Bounds from concavity in the Hubbard model on the dimerized chain at n = 3/4

Spin-½ electrons move on an infinite one-dimensional lattice with sites A and B in each cell. Each cell's bonds, with the far end's cell offset in brackets, are of two types:
  α (strong): A–B, with t = 1
  β (weak): B–A(1), with t = 0.3
Each site has two bonds.

  H = −Σ_bonds t T_ij + Σ_sites U d_i,

with T_ij = Σ_σ (c†_iσ c_jσ + h.c.), n_i = n_i↑ + n_i↓ and d_i = n_i↑ n_i↓. Here U = 1. There are n = 3/4 electrons per site, or 3/2 per cell, and e is the ground-state energy per site. Let x = 0.3 be the hopping on the β bonds. What do energy bounds at other values of x prove about w = ⟨∂H/∂x⟩ per site, in any ground state at x = 0.3?

Bounds on e and w are rounded outwards (lower ones down, upper ones up), and a tiny safety margin can shift even round values. Gaps come from the printed numbers.

Here w = −0.5⟨T_ij on β bonds⟩, averaged over equivalent terms. The ground state at x = 0.3 is a trial state at any other x, so e(x) ≤ e(0.3) + (x − 0.3)w. A lower bound at a larger x therefore limits w from below, and one at a smaller x from above.

Lower bounds come from Anderson's argument. In a symmetry-averaged state equivalent terms have equal means, so one cell of H − μ Σ n_i has the same mean as any cluster operator h with the same total coefficient for each type of term. That mean is at least the lowest level of h over all particle numbers. All sites are equivalent. The coefficients are optimized on the sites A0 B0 A1 B1, and then on A0 B0 A1 B1 A2 B2 A3 B3, there with T_ij and S_i·S_j allowed on further pairs (S_i the spin at i), in 6 s a point. Sites are named by position, so B1 is site B of cell 1. Upper bounds are from matrix-product states of bond dimension up to 56. The gap between the two is given relative to the energy that the upper bound gains over uncorrelated sites, filled at random so as to minimize just the on-site terms. These have energy 0.

At x = 0.3, with sites numbered from 1 as listed, the coefficients on four sites, at μ = −0.37, round to
  h = −(T_12 + T_34)/2 − 0.3 T_23 + 0.49(d_1 + d_4)/2 + 1.51(d_2 + d_3)/2 + 0.43(n_1 + n_4)/2 + 0.31(n_2 + n_3)/2.
With 0, 1, 2, … electrons the lowest levels are about 0.00, −0.50, −0.87, −0.929, −0.924, −0.13, 0.73, 2.02, 3.48. The proved minimum gives e ≥ [−0.9293 − 0.37 × 1.5]/2 ≥ −0.7422.

At x = 0.6, the coefficients on four sites, at μ = −0.36, round to
  h = −(T_12 + T_34)/2 − 0.6 T_23 + 0.02(d_1 + d_4)/2 + 1.98(d_2 + d_3)/2 + 0.43(n_1 + n_4)/2 + 0.29(n_2 + n_3)/2.
The levels are about 0.00, −0.72, −1.227, −1.240, −1.238, −0.65, −0.01, 1.55, 3.44. The proved minimum gives e ≥ [−1.2398 − 0.36 × 1.5]/2 = −0.8899.

The table's other lower bounds, including all those on 8 sites, come from separate certificates that are not shown. Unless stated otherwise, what follows uses the better lower bound in each row.
x | lower bound, 4 sites | lower bound, 8 sites | upper bound | gap
0 | −0.6406 | −0.6406 | – | –
0.075 | −0.6608 | −0.6562 | – | –
0.15 | −0.6847 | −0.6763 | −0.6721 | 0.62%
0.225 | −0.7119 | −0.7002 | – | –
0.3 | −0.7422 | −0.7271 | −0.7174 | 1.4%
0.45 | −0.8112 | −0.7888 | – | –
0.6 | −0.8899 | −0.8595 | −0.8383 | 2.5%
0.9 | −1.0699 | −1.0216 | – | –
1.2 | −1.2693 | −1.2030 | – | –

The chords from x = 0.3 are:
  to 0: w ≤ (−0.7174 + 0.6406)/0.3 ≤ −0.256
  to 0.075: w ≤ (−0.7174 + 0.6562)/0.225 ≤ −0.272
  to 0.15: w ≤ (−0.7174 + 0.6763)/0.15 ≤ −0.274
  to 0.225: w ≤ (−0.7174 + 0.7002)/0.075 ≤ −0.229
  to 0.45: w ≥ (−0.7888 + 0.7174)/0.15 ≥ −0.476
  to 0.6: w ≥ (−0.8595 + 0.7174)/0.3 ≥ −0.474
  to 0.9: w ≥ (−1.0216 + 0.7174)/0.6 ≥ −0.507
  to 1.2: w ≥ (−1.2030 + 0.7174)/0.9 ≥ −0.540
So −0.474 ≤ w ≤ −0.274, from x = 0.6 and 0.15. The trial state has −0.339 (uncertified). With four sites the range is −0.575 to −0.256. The short chord to 0.45 is not the best, and over so small a step the gap 0.0097 amounts to 0.065 in w.

At x = 0.15 the best chords go to 0.3 and 0.075: w ≥ (−0.7271 + 0.6721)/0.15 ≥ −0.367 and w ≤ (−0.6721 + 0.6562)/0.075 ≤ −0.212, against −0.262 in the trial state.
At x = 0.6 the best chords go to 1.2 and 0.3: w ≥ (−1.2030 + 0.8383)/0.6 ≥ −0.608 and w ≤ (−0.8383 + 0.7271)/0.3 ≤ −0.370, against −0.462 in the trial state.
Thus w falls by at least 0.003 from x = 0.15 to 0.6. Concavity also fills in the table: e(0.375) is at least the average of −0.7271 and −0.7888, so at least −0.7580, and at most −0.7174 + 0.075 × (−0.274) ≤ −0.7379.